Weighted clusters for the spin-1/2 Heisenberg model on the doubly decorated body-centred cubic lattice, J = (1, 1)

Spins 1/2 sit on the infinite body-centred cubic lattice with two extra sites in a row on every bond. Its 3D cell has nine sites (A, B1 to B8), and B4(−1,−1,−1) is B4 shifted by (−1,−1,−1) cells. Each cell's twelve bonds form two symmetry classes:
class 1, J₁ = 1: A–B1, A–B2, A–B3, A–B4, A–B5, A–B6, A–B7, A–B8 (making eight-arm stars)
class 2, J₂ = 1: B1–B4(−1,−1,−1), B2–B3(1,0,0), B5–B8(0,1,0), B6–B7(0,0,−1) (making dimers)
H = Σ J Sᵢ·Sⱼ counts each bond once, with ħ = 1. Bound the ground-state energy per site, e.

Bounds are rounded outwards (lower ones down, upper ones up). Gaps and percentages come from the printed numbers.

Let c₁, c₂ be the means of ⟨S·S⟩ over each class. Then e = (8/9)c₁ + (4/9)c₂. Adding angular momenta shows c₁ + c₂ ≥ −1 on a two-arm star (B1, A, B4(−1,−1,−1)) and 8c₁ ≥ −5/2 on an eight-arm star. Multiplying by 4/9 and 1/18 and summing gives e ≥ −0.5834.

Any state bounds e from above. These repeat a unit along the given cell vectors, perhaps with commuting or disjoint gates on top, so that interval arithmetic can evaluate them on the infinite lattice.
optimized unit | repeated by | e ≤
18 unentangled spins | (1,1,0) (1,0,1) (0,1,1) | −0.3333
18 spins with 24 commuting gates exp(−iθSᶻSᶻ), one a bond, in local axes | (1,1,0) (1,0,1) (0,1,1) | −0.4671
one 10-site and one 8-site cluster | (1,1,0) (1,0,1) (0,1,1) | −0.4470
one 10-site and one 8-site cluster joined by two 4-site and one 2-site gate | (1,1,0) (1,0,1) (0,1,1) | −0.4751

For Anderson's cluster bound, spread one cell's total couplings, 8 for c₁ and 4 for c₂, over the matching terms in a cluster, to make an operator W. Averaged over its symmetry copies, ⟨W⟩ = 9e in the ground state, so e ≥ λ/9 for its lowest eigenvalue λ. The weights can be tuned, and other terms added with weights that cancel over equivalent places, since neither changes that average. These are six of 43 clusters tried with tuned weights, each the best trade-off of bound and simplicity in its size range, except IV, picked as a weaker contrast:
I, B1 with its two neighbours and two further sites: B1, B4(−1,−1,−1), A, B4, B1(1,1,1)
II, B1 with its two neighbours and five further sites: B1, B4(−1,−1,−1), A, A(−1,−1,−1), B4, B3, B6, B8
III, a class-1 bond with six of its eight neighbours and three further sites: A, B1, B3, B6, B8, B2, B5, B7, B3(1,0,0), B6(0,0,1), B8(0,1,0)
IV, a class-2 bond with its two neighbours and eight further sites: B1, B4(−1,−1,−1), A, A(−1,−1,−1), B4, B1(−1,−1,−1), B3, B6, B8, B2(−1,−1,−1), B5(−1,−1,−1), B7(−1,−1,−1)
V, A with its eight neighbours and four further sites: A, B1, B4, B2, B5, B7, B3, B6, B8, B4(−1,−1,−1), B3(1,0,0), B6(0,0,1), B8(0,1,0)
VI, a class-2 bond with its two neighbours and twelve further sites: B1, B4(−1,−1,−1), A, A(−1,−1,−1), B3, B6, B8, B2(−1,−1,−1), B5(−1,−1,−1), B7(−1,−1,−1), B2, B5, B7, B3(−1,−1,−1), B6(−1,−1,−1), B8(−1,−1,−1)

The table has certified lower bounds on e, with the number of free weights in brackets. The gap is from a row's best bound to the best trial state's energy, relative to that energy's magnitude, 0.4751.
cluster | sites | bonds by class | equal weights | tuned weights | added pair terms | added four-site terms | gap | seconds
I | 5 | 2+2 | −0.6229 | none free | none free | none free | 31% | <0.1
II | 8 | 6+1 | −0.5782 | −0.5546 (3) | −0.5546 (5) | −0.5546 (7) | 17% | 0.2
III | 11 | 7+3 | −0.5548 | −0.5356 (2) | −0.5215 (6) | −0.5187 (72) | 9.2% | 2
IV | 12 | 10+1 | −0.6069 | −0.5546 (2) | −0.5546 (3) | −0.5546 (5) | 17% | 0.3
V | 13 | 8+4 | −0.5391 | −0.5233 (1) | −0.5112 (2) | −0.5095 (12) | 7.2% | 1
VI | 16 | 14+1 | −0.5909 | −0.5409 (2) | −0.5209 (5) | not run | 9.6% | 25
On V, tuned weights close 25% of the gap from −0.5391, added pair terms 19% and added four-site terms 2.7%. The 11 sites of III beat the 12 of IV by 0.0359.

Number the sites of V from 1 to 13. Each row's terms share its weight evenly.
for | terms | equal weight | mean in a ground state of that W | tuned weight
c₁ | 1–2, 1–4, 1–5, 1–6 | 4 | −0.176 | 5.7
c₁ | 1–3, 1–7, 1–8, 1–9 | 4 | −0.338 | 2.3
c₂ | 2–10, 4–11, 5–13, 6–12 | 4 | −0.699 | 4
Equal weights let c₁ be −0.338 on 1–3 but −0.176 on the equivalent 1–2. Tuning gives these two terms the weights 0.58 and 1.4, and both means become −0.267 in a mixture of the tuned W's lowest states. For total Sᶻ = 1/2, 3/2, 5/2, 7/2, 9/2, W's lowest levels are −4.7094, −4.7094, −4.2784, −3.5181, −2.6368, and no other sector goes below the least of them. With these rounded weights, interval Cholesky factorization proves W ≥ −4.7094, so e ≥ −0.5233.

That optimum still tells apart operators that the lattice makes equivalent. Added terms equalize the set below.
added terms | mean beforehand | weight
S·S on 2–4, 2–5, 2–6, 4–5, 4–6, 5–6 | 0.109 | −1
S·S on 3–7, 3–8, 3–9, 7–8, 7–9, 8–9 | 0.250 | 1
The three earlier weights are now 4.8, 3.2, 4. With this rounding, W ≥ −4.6009, so e ≥ −0.5113, a gain of 0.012. The table's −0.5112 comes from a separate certificate, with the weights tuned to seven decimals.

The best lower bound is the table's entry for V with added four-site terms, whose certificate isn't printed. So −0.5095 ≤ e ≤ −0.4751, which is 0.1418 to 0.1762 below the unentangled state's −0.3333. Quantum Monte Carlo on 576 sites at temperature 1/40 gives an uncertified −0.4845 ± 0.0001, 73% of the way from the lower bound to the upper.
uncertified mean | optimum of cluster V | best trial state | difference × coefficient in e
c₁ | −0.2531 | −0.2382 | 0.0132
c₂ | −0.6400 | −0.5928 | 0.0210
The last column adds up to 0.0342, which differs from cluster V's gap of 0.0344 owing to rounding.

Retuning cluster V, without added terms, at other values of J₂ gives these bounds, beside its uncertified means:
J₂ | e ≥ | c₁ | c₂
0.25 | −0.3244 | −0.30 | −0.50
0.5 | −0.3854 | −0.29 | −0.58
0.75 | −0.4528 | −0.28 | −0.62
1.25 | −0.5956 | −0.26 | −0.66
1.5 | −0.6690 | −0.25 | −0.66
2 | −0.8174 | −0.25 | −0.67
Used as a trial state at another J₂, the original ground state has energy e + ((4/9)c₂)(J₂ − 1), which can't be below that row's bound. Since e ≤ −0.4751, J₂ = 0.25 gives c₂ ≤ (−0.3244 + 0.4751)/(−1/3) ≤ −0.452.